Two strictly correlated electrons in a power-law dot with an exponential core

In the continuous plane, two electrons have a density ρ that is the sum of a part ∝ exp(−2r), holding 1, and a part ∝ (1 + r²/36)⁻⁵, holding 1. Pairs at distance d repel with w = 1/d. V is the least mean repulsion of any plan, a joint distribution of the two positions with density ρ.

Bounds on the repulsion are rounded outwards (lower ones down, upper ones up). Gaps come from the printed numbers.

The distance is at most r₁ + r₂, with equality on opposite sides of the centre. Its mean is therefore at most ∫rρ ≈ 1·1 + 1·2.945 = 3.945, and as w is falling and convex, V ≥ w(∫rρ) ≥ 0.253. Placing the second electron at −r₁ gives V ≤ ∫ρ/(4r) ≤ 0.644. Convexity also makes it best to match small radii with large ones, since swapping partners brings two distances closer together whenever one pair has both larger radii. With N(r) the mean number within r, the optimal plan has N(r₁) = t and N(r₂) = 2 − t, for t uniform in (0, 1). The two radii meet at r = 1.47.

To bound its energy, cut t into K equal slices. Since w is convex, a pair's mean repulsion in a slice is at least w at its mean distance (Jensen), and at most the chord of w there, drawn across all distances that the positions' ranges allow (w at the least, if they are unbounded). For K = 5, with the chords from unrounded radii:
t | inner radius | outer radius | mean distance | repulsion ≥ | ≤
0 to 0.2 | 0 to 0.389 | 4.24 to ∞ | 0.2432 + 5.773 | 0.1662 | 0.2360
0.2 to 0.4 | 0.389 to 0.628 | 3.11 to 4.24 | 0.5095 + 3.619 | 0.2422 | 0.2489
0.4 to 0.6 | 0.628 to 0.871 | 2.40 to 3.11 | 0.74800 + 2.7352 | 0.2870 | 0.2926
0.6 to 0.8 | 0.871 to 1.14 | 1.88 to 2.40 | 1.005 + 2.126 | 0.3193 | 0.3246
0.8 to 1 | 1.14 to 1.47 | 1.47 to 1.88 | 1.3023 + 1.6654 | 0.3369 | 0.3422

Averaging over the slices, with the last upper bound standing for V in gap/V:
K | V ≥ | V ≤ | gap/V | time
1 | 0.253 | 0.681 | 157% | <0.01 s
2 | 0.265 | 0.361 | 35% | <0.01 s
5 | 0.27032 | 0.28886 | 6.8% | 0.01 s
20 | 0.27192 | 0.27401 | 0.77% | 0.04 s
100 | 0.272148 | 0.272369 | 0.081% | 0.2 s
500 | 0.2721732 | 0.2722015 | 0.010% | 0.8 s

The dual certificate is the Kantorovich potential u, with u′(r) = w′(r + f), where f is the partner's radius, and u(∞) = 0. Then u(r₁) + u(r₂) − w(d) is greatest on the plan, where it equals 0.559, so V = ∫ρu − 0.559. Uncertified values:
r | N(r) | f | w(r + f) | u(r) | u(f)
0.072 | 0.010 | 8.82 | 0.112 | 0.558 | 0.113
0.17 | 0.049 | 6.35 | 0.153 | 0.556 | 0.156
0.32 | 0.147 | 4.72 | 0.198 | 0.552 | 0.206
0.51 | 0.300 | 3.59 | 0.244 | 0.542 | 0.260
0.69 | 0.452 | 2.90 | 0.279 | 0.530 | 0.307
0.87 | 0.599 | 2.40 | 0.306 | 0.515 | 0.350
1.1 | 0.769 | 1.95 | 0.328 | 0.491 | 0.396
1.3 | 0.900 | 1.66 | 0.338 | 0.469 | 0.427
1.6 | 1.069 | 1.35 | 0.339 | 0.434 | 0.463
2.1 | 1.292 | 1.014 | 0.321 | 0.380 | 0.500
3.1 | 1.597 | 0.631 | 0.268 | 0.292 | 0.534
4.7 | 1.852 | 0.322 | 0.199 | 0.206 | 0.552